The magnetization curve of the spin-(3/2, ½, ½) Heisenberg double sawtooth chain

Each cell n ∈ ℤ has spins aₙ, bₙ and cₙ of lengths 3/2, ½ and ½ (ħ = 1), and

H = H₀ − h Sᶻ_total, with H₀ = Σₙ [aₙ·bₙ + aₙ·cₙ + bₙ·aₙ₊₁ + cₙ·aₙ₊₁ + 2 aₙ·aₙ₊₁].

Bound M, the ground state's Sᶻ per cell, for h ≥ 0.

Bounds on energies, M and h are rounded outwards (lower ones down, upper ones up). Widths come from the printed bounds.

Let e(h) be the ground-state energy per cell. At h = 6, the translates of

K = a₁·b₁ + a₁·c₁ + b₁·a₂ + c₁·a₂ + 2 a₁·a₂ − 3 aᶻ₁ − 3 aᶻ₂ − 6 bᶻ₁ − 6 cᶻ₁

add up to H. The lowest sectors of K begin at −9.745 for total Sᶻ = 0 (14 states), −13.5 for 1 (12), −13.5 for 2 (8) and −11.5 for 3 (4). So e(6) ≥ −13.5.

Below, L ≤ e comes in the same way from clusters of up to seven spins, with the best added operator that cancels between translates. These are separate certificates, which are not printed, and L(6) = −12.707 improves on the bound from K. A matrix-product state with ⟨H₀⟩ ≤ ε and magnetization m (both rounded safely) gives e ≤ U = ε − hm, rounded up. Reversing all spins shows that M ≥ 0 for h > 0. A ground state at h is a trial state at h′, so (h′ − h)M ≤ U(h) − L(h′), and the best h′ on each side gives the last column. A cluster certificate proves M = 2.5 for h > 14.001.

h | ε | m | U | L | proved M
0 | −6.0097 | 0 | −6.0097 | −6.31 | within ±1.04
1.5 | −5.7551 | 1 | −7.2551 | −7.608 | 0.63 to 1.17
3 | −5.7551 | 1 | −8.7551 | −9.105 | 0.81 to 1.32
4.5 | −5.0041 | 1.207 | −10.4356 | −10.744 | 0.94 to 1.50
6 | −4.0718 | 1.3845 | −12.3788 | −12.707 | 1.09 to 1.68
7.5 | −2.834 | 1.5677 | −14.5917 | −14.931 | 1.28 to 1.86
9 | −1.2838 | 1.7556 | −17.0842 | −17.405 | 1.45 to 2.03
10.5 | 0.5854 | 1.9472 | −19.8602 | −20.155 | 1.64 to 2.19
12 | 2.803 | 2.1443 | −22.9286 | −23.167 | 1.84 to 2.33
13.5 | 5.4707 | 2.3531 | −26.2961 | −26.417 | 2.08 to 2.47
15 | 7.5 | 2.5 | −30 | −30 | 2.5

The trial states stay at m ≈ 1 (2/5 of saturation) from h = 1.5 to 3, but with U − L up to 0.3529 there, M is held only loosely. The trial state at h = 1.5 has, averaged over n, ⟨aᶻₙ⟩ = 0.019, ⟨bᶻₙ⟩ = 0.491, ⟨cᶻₙ⟩ = 0.491, ⟨aₙ·bₙ⟩ = −0.049, ⟨aₙ·cₙ⟩ = −0.049, ⟨bₙ·aₙ₊₁⟩ = −0.049, ⟨cₙ·aₙ₊₁⟩ = −0.049 and ⟨aₙ·aₙ₊₁⟩ = −2.780.

At h = 3, the rows 0 and 6 give (−6.31 + 8.7551)/3 ≤ M ≤ (−8.7551 + 12.707)/3. That interval depends on the cluster (a run of sites in the order a₁, b₁, c₁, a₂, …) as follows.

best of up to three clusters of each length, by the sum of both L | L(0) | L(6) | M(3) | width, as a part of saturation | time
a₁…a₂ | −7.50001 | −13.5 | 0.41 to 1.59 | 47% | 0.1 s
a₁…b₂ | −7.50001 | −13.50001 | 0.41 to 1.59 | 47% | 0.2 s
a₁…c₂ | −7.50001 | −13.50001 | 0.41 to 1.59 | 47% | 0.4 s
a₁…a₃ | −6.31 | −12.707 | 0.81 to 1.32 | 20% | 5 s

The rounded table can't prove an exactly flat plateau, but it limits how wide one can be. A state of magnetization M has ⟨H₀⟩ ≥ L + hM for every row of the first table. To be a ground state it must lie at or below every trial energy, which is possible only between the fields listed here for chosen values of M.

M | ⟨H₀⟩ ≥ | lowest h | highest h
1/2 | −6.31 | 0 | (−5.7551 + 6.31)/(1 − 0.5) ≤ 1.11
1 | −6.105 | 0 | (−4.0718 + 6.105)/(1.3845 − 1) ≤ 5.29
3/2 | −3.681 | (−3.681 + 5.0041)/(1.5 − 1.207) ≥ 4.51 | (−1.2838 + 3.681)/(1.7556 − 1.5) ≤ 9.38